Proving the ground-state spin of a square pyramid as a hopping varies

The five sites have one orbital each, and the eight bonds are 1–2–3–4–5, 1–4, 1–5, 2–5 and 3–5. The Hamiltonian is H = −t Σ hᵢⱼ + U Σ nᵢ↑nᵢ↓, where hᵢⱼ = Σσ (c†ᵢσ cⱼσ + h.c.) hops along a bond. Here t = −1 and U = 8, so energies are in units of |t|.

Let H(λ) be this Hamiltonian with the hopping on 1–5, 2–5, 3–5 and 4–5 multiplied by λ. E(S) is the finite model's lowest energy with six electrons and total spin S. Which spin is lowest at each point of 0.4 ≤ λ ≤ 1?

Lower bounds are rounded down (after a tiny safety margin that can shift even round values), intervals where the spin is proved are rounded inwards, and those that contain a crossing outwards. Percentages come from the printed intervals.

Values on a grid prove nothing in between, but each E is a minimum of functions linear in λ, and so is concave. It therefore lies above the chord through any two lower bounds, between their points, and below the straight line ⟨H(λ)⟩ of any one trial state, whose slope is that state's hopping energy on the scaled bonds per unit λ. The lower bounds below come from verified Cholesky factorizations (the numbers of multiplets are 50 for S = 0 and 45 for S = 1; 0.07 s in all), and the lines from the lowest state at each point, rounded upwards.

λ | E(0) ≥ | line above E(0) | E(1) ≥ | line above E(1) | other spins ≥
0.4 | 5.5801 | 5.77 − 0.4745λ | 5.5067 | 6.344 − 2.0928λ | 5.9999
0.598 | 5.0484 | 6.817 − 2.9573λ | 5.0479 | 6.5468 − 2.5063λ | 5.9999
0.6 | 5.0425 | 6.8177 − 2.9585λ | 5.0428 | 6.5487 − 2.5095λ | 5.9999
1 | 3.8150 | 6.9844 − 3.1693λ | 3.9386 | 6.8983 − 2.9595λ | 5.9999

The lines above E(0) from λ = 0.6 and 1 meet at λ ≈ 0.7908, at a height of 4.4781. The nearest rival chord, under E(1), is at 4.5161 there and clears both ends too, so S = 0 on that whole interval. The points were chosen one at a time, each near the middle of a long stretch that was still open. Using every interval's chords and the lines from its two ends, they decide this much:

point added | proved | share of the range left open
0.4 and 1 | S = 1 on (0.4, 0.486); S = 0 on (0.778, 1) | 49%
0.6 | S = 1 on (0.4, 0.5971); S = 0 on (0.5997, 1) | 0.43%
0.598 | S = 1 on (0.4, 0.59886); S = 0 on (0.59952, 1) | 0.11%

The triplet and the singlet cross somewhere in 0.59886 ≤ λ ≤ 0.59952. At λ = 0.6 their lines' slopes are −2.5095 and −2.9585, so raising λ favours the singlet.